13 strictly correlated electrons in a super-Gaussian cloud

In continuous three-dimensional space, 13 electrons have a density ρ ∝ exp(−r³). Pairs at distance d repel with w = 1/d. V is the least mean repulsion of any plan, a joint distribution of the 13 positions with density ρ.

Bounds on V and on integrals are rounded outwards (lower ones down, upper ones up), and percentages come from the printed numbers unless stated otherwise. The tangent's constant term is rounded down.

For a closed-form bound, project each position stereographically to a unit vector X in four dimensions, with r = 0.84 on the equator. Then 1/d = cc′/|X − X′| for c² = 1.68/(0.7056 + r²). By its tangent in |X − X′|² near 1.45², 1/|X − X′| is at least 0.7064 + 0.328 X·X′. The pair sums are squares of Σc and ΣcX less self-terms, and a mean square is at least the squared mean. With ∫ρc ≥ 13.96, ∫ρc² ≤ 15.49 and |∫ρcX| ≥ 0.89, this gives V ≥ ½[0.7064(13.96² − 15.49) + 0.328(0.89² − 15.49)] ≥ 60.9.

Upper bounds. The mean number N(r) within r is 1, 2, … at r = 0.431, 0.551, 0.640, 0.716, 0.786, 0.852, 0.918, 0.985, 1.06, 1.14, 1.23, 1.37. Cut ρ into 2600 thin shells of equal weight, deal them into 200 equally likely configurations, optimize each one's angles and rotate it at random. Placing electrons at N(r) = t, 1 + t, 2 + t, … for 0 < t < 1 gives V ≤ 65.235, the zigzag t, 2 − t, 2 + t, 4 − t, 4 + t, … gives 65.152, and annealing the deal gives 65.131 (8 s).

Lower bounds. Suppose w ≥ g = u(r) + u(r′) + Σ_{l≤L} K_l(r, r′) P_l(cos θ) at all radii and mutual angles θ, where each kernel K_l is positive semidefinite. Summed over all pairs and self-pairs, its term is a sum of squared multipole moments, which average at least those of ρ (zero for l > 0). So V ≥ 12∫ρu + ½∬ρρK₀ − ½Σ∫ρK_l(r, r). A semidefinite program finds g in 20 radial splines, and interval arithmetic checks it everywhere, lowering it slightly where needed. Gaps to the best plan are relative to its repulsion:
L | unknowns | V ≥ | gap | time | g at r = r′ = 0.88
0 | 210 | 46.741 | 28% | 4 s | 0.568
1 | 420 | 61.095 | 6.2% | 8 s | 0.801 + 0.351 cos θ
2 | 630 | 63.927 | 1.8% | 8 s | 0.875 + 0.463 cos θ + 0.156 P₂
3 | 840 | 64.960 | 0.26% | 9 s | 0.924 + 0.552 cos θ + 0.261 P₂ + 0.089 P₃
4 | 1050 | 65.058 | 0.11% | 10 s | 0.941 + 0.586 cos θ + 0.307 P₂ + 0.125 P₃ + 0.030 P₄
6 | 1470 | no gain | 0.11% | 12 s | 0.941 + 0.585 cos θ + 0.307 P₂ + 0.125 P₃ + 0.030 P₄
Terms of g under 0.0005 in size are left out.

So 65.058 ≤ V ≤ 65.131. What follows is uncertified. In the best plan, multipole fluctuations account for 6% of the unrounded gap (l = 1), 7% (l = 2), 4% (l = 3) and 10% (l = 4). The rest is any other l, w − g on the plan's pairs, and discretization.

The bound's derivative approximates the Kantorovich potential v = δV/δρ; a trap −v would balance the repulsion. The last three columns are averages over the best plan, for an electron at r and for the count within r:
r | N(r) | ρ | v − v(1.6) | r² × outward force | distance to nearest neighbour | count's variance
0.25 | 0.20 | 3.1 | 7.14 | 0.19 | 0.76 | 0.2
0.36 | 0.59 | 3.0 | 6.75 | 0.54 | 0.73 | 0.2
0.54 | 1.89 | 2.7 | 5.86 | 1.64 | 0.75 | 0.5
0.66 | 3.25 | 2.3 | 5.14 | 2.71 | 0.78 | 0.6
0.75 | 4.47 | 2.0 | 4.56 | 3.60 | 0.83 | 0.7
0.84 | 5.81 | 1.7 | 3.98 | 4.54 | 0.80 | 0.2
0.93 | 7.18 | 1.4 | 3.41 | 5.45 | 0.87 | 0.3
1 | 8.22 | 1.1 | 2.97 | 6.14 | 0.85 | 1.4
1.1 | 9.57 | 0.82 | 2.38 | 7.00 | 0.88 | 0.8
1.2 | 10.69 | 0.55 | 1.82 | 7.79 | 0.92 | 0.5
1.5 | 12.56 | 0.11 | 0.398 | 9.39 | 1.1 | 0.5
1.6 | 12.78 | 0.052 | 0 | 9.74 | 1.2 | 0.3

How closely the rounded series for g follow w at r = r′ = 0.88:
θ | w | L = 1 | L = 2 | L = 4 | L = 6
15° | 4.353 | 1.140 | 1.463 | 1.904 | 1.903
30° | 2.195 | 1.105 | 1.373 | 1.682 | 1.681
45° | 1.485 | 1.049 | 1.241 | 1.398 | 1.397
60° | 1.136 | 0.977 | 1.087 | 1.132 | 1.132
75° | 0.933 | 0.892 | 0.933 | 0.931 | 0.931
90° | 0.804 | 0.801 | 0.797 | 0.799 | 0.799
105° | 0.716 | 0.710 | 0.693 | 0.714 | 0.714
120° | 0.656 | 0.626 | 0.624 | 0.656 | 0.656
150° | 0.588 | 0.497 | 0.572 | 0.585 | 0.586
180° | 0.568 | 0.450 | 0.568 | 0.567 | 0.568

Each program's dual is a relaxed pair distribution. In any plan 13 + 2⟨Σ_{i<j} P_l(cos θ)⟩ is a mean square, but these distributions need to keep it nonnegative only for l ≤ L:
l | L = 1 | L = 2 | L = 4 | L = 6 | plan
1 | 0.3 | 0.03 | 0.01 | 0.01 | 0.01
2 | −61 | 1.4 | 1.3 | 1.3 | 1.1
3 | 31 | −51 | 1.7 | 1.8 | 2.6
4 | 63 | 71 | 1.1 | 1.0 | 0.6
5 | −8 | 2.3 | 16 | 17 | 21
6 | −22 | 42 | 39 | 40 | 28